Coupled CH₃ tops in dimethylgermane

In dimethylgermane (SMILES [CH3][GeH2][CH3]), top 1 is a CH₃ on Ge and top 2 a CH₃ on Ge. Let φᵢ be top i's angle from the potential's minimum, right-handed about the bond that points out to it. With pᵢ = −i∂/∂φᵢ, yᵢ = 1 − cos 3φᵢ and sᵢ = sin 3φᵢ, the model on the torus is, in cm⁻¹,

H = 5.62p₁² + 5.62p₂² − 0.51p₁p₂ + 200y₁ + 200y₂ + 12y₁y₂ − 10s₁s₂.

The potential was fitted to MP2/def2-TZVP energies of relaxed structures (rms error 1 cm⁻¹), and the kinetic terms come from the moments of inertia; the rounded numbers define H. Each pᵢ is conserved modulo 3. Let E(σ₁,σ₂) be the lowest level with pᵢ ≡ σᵢ, and bound E(0,0), E(1,0), E(1,1) and E(1,−1) well enough to order them. All claims are about this model, not about experiment.

Bounds, including derived ones and the separated tops' levels, are rounded outwards (lower ones down, upper ones up), unless marked ≈. The percentage comes from the printed numbers.

First separate the tops, using −0.51p₁p₂ ≥ −0.255(p₁² + p₂²), 12y₁y₂ ≥ 0 and −10s₁s₂ ≥ −5(s₁² + s₂²). Then H ≥ h₁ + h₂, with h₁ = 5.365p₁² + 200y₁ − 5s₁² and h₂ the same for top 2. Plane waves with a bounded tail give their two lowest levels from below: h₁ has 64.975 and 188.866 for σ = 0, and 64.986 and 188.501 for σ = ±1. The sum of the two tops' lowest levels bounds a sector's lowest level. The smaller sum with one top excited, β, bounds its next level.

sector | separable bound | β
(0,0) | 129.95 | 253.841
(1,0) | 129.961 | 253.476
(1,1) | 129.972 | 253.487
(1,−1) | 129.972 | 253.487

Against the upper bound E(0,0) ≤ 135.948626 found below, this is 6.00 too low (4.4% of E(0,0), in 300 ms), whereas the product state closest to the last Ritz vector below gives E(0,0) ≤ 135.9503, 0.0017 higher. Switching on one coupling at a time (uncertified), −0.51p₁p₂ moves the level by −0.033 and leaves a slack of 2.9; 12y₁y₂ moves the level by 0.38 and leaves a slack of 0.38; −10s₁s₂ moves the level by −0.027 and leaves a slack of 2.7.

In waves with pᵢ = σᵢ + 3kᵢ, the diagonal is the kinetic energy plus 412, and the elements for a step in (p₁, p₂) are −106 for ±(3, 0), −106 for ±(0, 3), 5.5 for ±(3, 3) and 0.5 for ±(3, −3). Keep |kᵢ| ≤ M. The Ritz vector's mean and variance, evaluated exactly, go into Temple's inequality with β. In the table it first beats the separable bound at M = 2, where it is 137.457 − 829.34/(253.841 − 137.457) ≈ 130.33 for E(0,0). Differences between sectors are taken before the levels' bounds are rounded.

M | E(0,0) | E(1,0) − E(0,0) | E(1,1) − E(1,−1) | time
1 | [68, 165] | [−100, 99] | [−108, 109] | 10 ms
2 | [130.3, 137.5] | [−9, 8] | [−10, 10] | 20 ms
3 | [135.74, 135.98] | [−0.31, 0.26] | [−0.44, 0.44] | 30 ms
4 | [135.9461, 135.9489] | [0.0083, 0.0159] | [−0.007, 0.007] | 50 ms
5 | [135.948611, 135.948627] | [0.012904, 0.012950] | [−4.9×10⁻⁵, 4.5×10⁻⁵] | 70 ms
6 | [135.948625, 135.948626] | [0.012933, 0.012934] | [−1.94×10⁻⁶, −1.62×10⁻⁶] | 100 ms
7 | [135.948625, 135.948626] | [0.012933, 0.012934] | [−1.7803×10⁻⁶, −1.7796×10⁻⁶] | 100 ms

The sign of E(1,0) − E(0,0) is fixed at M = 4 and the sign of E(1,1) − E(1,−1) is fixed at M = 6. The last row's bounds also put E(1,1) − E(1,0) in [0.012933, 0.012934], so the order in dimethylgermane is E(0,0) < E(1,0) < E(1,1) < E(1,−1). The splitting E(1,0) − E(0,0) is 387.72 to 387.76 MHz. For independent tops the splittings would add; here the mean of E(1,±1) departs from that by an amount in [7.13×10⁻⁷, 7.14×10⁻⁷]. Alone, and uncertified, −0.51p₁p₂ would make E(1,1) − E(1,−1) equal to −2.2×10⁻⁶, and −10s₁s₂ to 2.2×10⁻¹⁰.

Gaps and ratios use the printed bounds unless stated. Intermediate decimals and uncertified values are each rounded from full precision. The conclusions use the row M = 7.